Two equal rooms joined by three doors

The hard box 0 < x < 10, 0 < y < 6 has a thin hard wall at x = 5, open for 0 < y < 1, 2 < y < 3 and 4 < y < 5. Bound the lowest levels of the continuum −∇².

Bounds, including those on the lowest level's shift, are rounded outwards (lower ones down, upper ones up). Gaps and the shift come from the printed numbers.

Without the wall, the first levels are 17π²/450 = 0.3729 and 61π²/900 = 0.6689399. With the doors shut, the first is 61π²/900 = 0.6689399. At energy E, the mode sin qy with q = mπ/6 has κ = √(q² − E), and with unit value at the wall and zero at both ends, its slope drops there by D = 2κ coth 5κ.

Weinstein's method lowers the levels by relaxing ψ = 0 on the wall to the single condition ∫gψ dy = 0. Take g = 5 on (1, 1.25), 4 on (1.25, 1.75), 11 on (1.75, 2), 12 on (3, 3.25), 6 on (3.25, 3.75), 10 on (3.75, 4), 7 on (5, 5.25) and 1 on (5.25, 6), so that G = ∫g sin qy dy = [5 cos(q) − cos(5q/4) + 7 cos(7q/4) − 11 cos(2q) + 12 cos(3q) − 6 cos(13q/4) + 4 cos(15q/4) − 10 cos(4q) + 7 cos(5q) − 6 cos(21q/4) − cos(6q)]/q. At E = 0.631:

m | κ | D | G | G²/D ≤
1 | 0.597364i | −7.658 | 13.4294 | −23.55
2 | 0.6824 | 1.368 | 0.147 | 0.02
3 | 1.355 | 2.710 | −0.248 | 0.03
4 | 1.938 | 3.876 | 2.439 | 1.54
5 | 2.4946 | 4.989 | −0.011 | 0.01
6 | 3.0395 | 6.079 | −9.240 | 14.05
7 | 3.578 | 7.156 | 0.145 | 0.01
8 | 4.113 | 8.226 | 4.178 | 2.13
9 | 4.645 | 9.290 | −0.015 | 0.01
10 | 5.175 | 10.35 | 0.840 | 0.07

The later terms add at most 5.37, for a total of at most −0.31. A negative total means that the constraint removes the one level below E, so λ₁ ≥ 0.631. From above, let ψ solve −∇²ψ = Eψ in each room. Across the doors it is piecewise linear, with 0 at the ends and 1 at 0.5, 6 at 2.5 and 4 at 4.5. Its transform is F = [4 sin(q/2) − 2 sin(q) − 12 sin(2q) + 24 sin(5q/2) − 12 sin(3q) − 8 sin(4q) + 16 sin(9q/2) − 8 sin(5q)]/q². At E = 0.646:

m | κ | D | F | F²D ≤
1 | 0.60979039i | −13.12695 | 4.416091 | −255.9
2 | 0.6713 | 1.346 | −0.244 | 0.1
3 | 1.3496 | 2.699 | −0.336 | 0.4
4 | 1.934 | 3.868 | −1.974 | 15.1
5 | 2.4916 | 4.983 | −0.134 | 0.1
6 | 3.037 | 6.074 | 4.458 | 120.8
7 | 3.576 | 7.152 | −0.116 | 0.1
8 | 4.111 | 8.222 | −1.481 | 18.1
9 | 4.6433 | 9.287 | −0.217 | 0.5
10 | 5.174 | 10.35 | −0.136 | 0.2

The later terms add at most 95.2, for a total of at most −5.3. This has the sign of ∫|∇ψ|² − Eψ², so λ₁ ≤ 0.646. With several functions of each kind the sums become matrices, whose negative eigenvalues count the levels. The first row below starts afresh, with a constant g on each piece of wall and a single hat function in each door, and later rows subdivide these, most finely near the wall's tips. Levels that the first row already fixes to within 0.05% are left out.

functions g, ψ | λ₁ | λ₃ | λ₅ | λ₁'s gap/shift | time
3, 3 | 0.624 to 0.646 | 1.429 to 1.467 | 1.670 to 1.756 | 66% | 0.1 s
11, 8 | 0.6317 to 0.6401 | 1.451 to 1.461 | 1.700 to 1.734 | 25% | 0.2 s
22, 19 | 0.6345 to 0.6367 | 1.454 to 1.458 | 1.711 to 1.721 | 6.6% | 0.3 s
49, 46 | 0.63543 to 0.63560 | 1.455 to 1.456 | 1.715 to 1.717 | 0.51% | 0.6 s

The shift of λ₁ from the shut room is 0.03333 to 0.03351, and the table divides by the first. This shift is also the splitting from the lowest odd state, since that ignores the doors.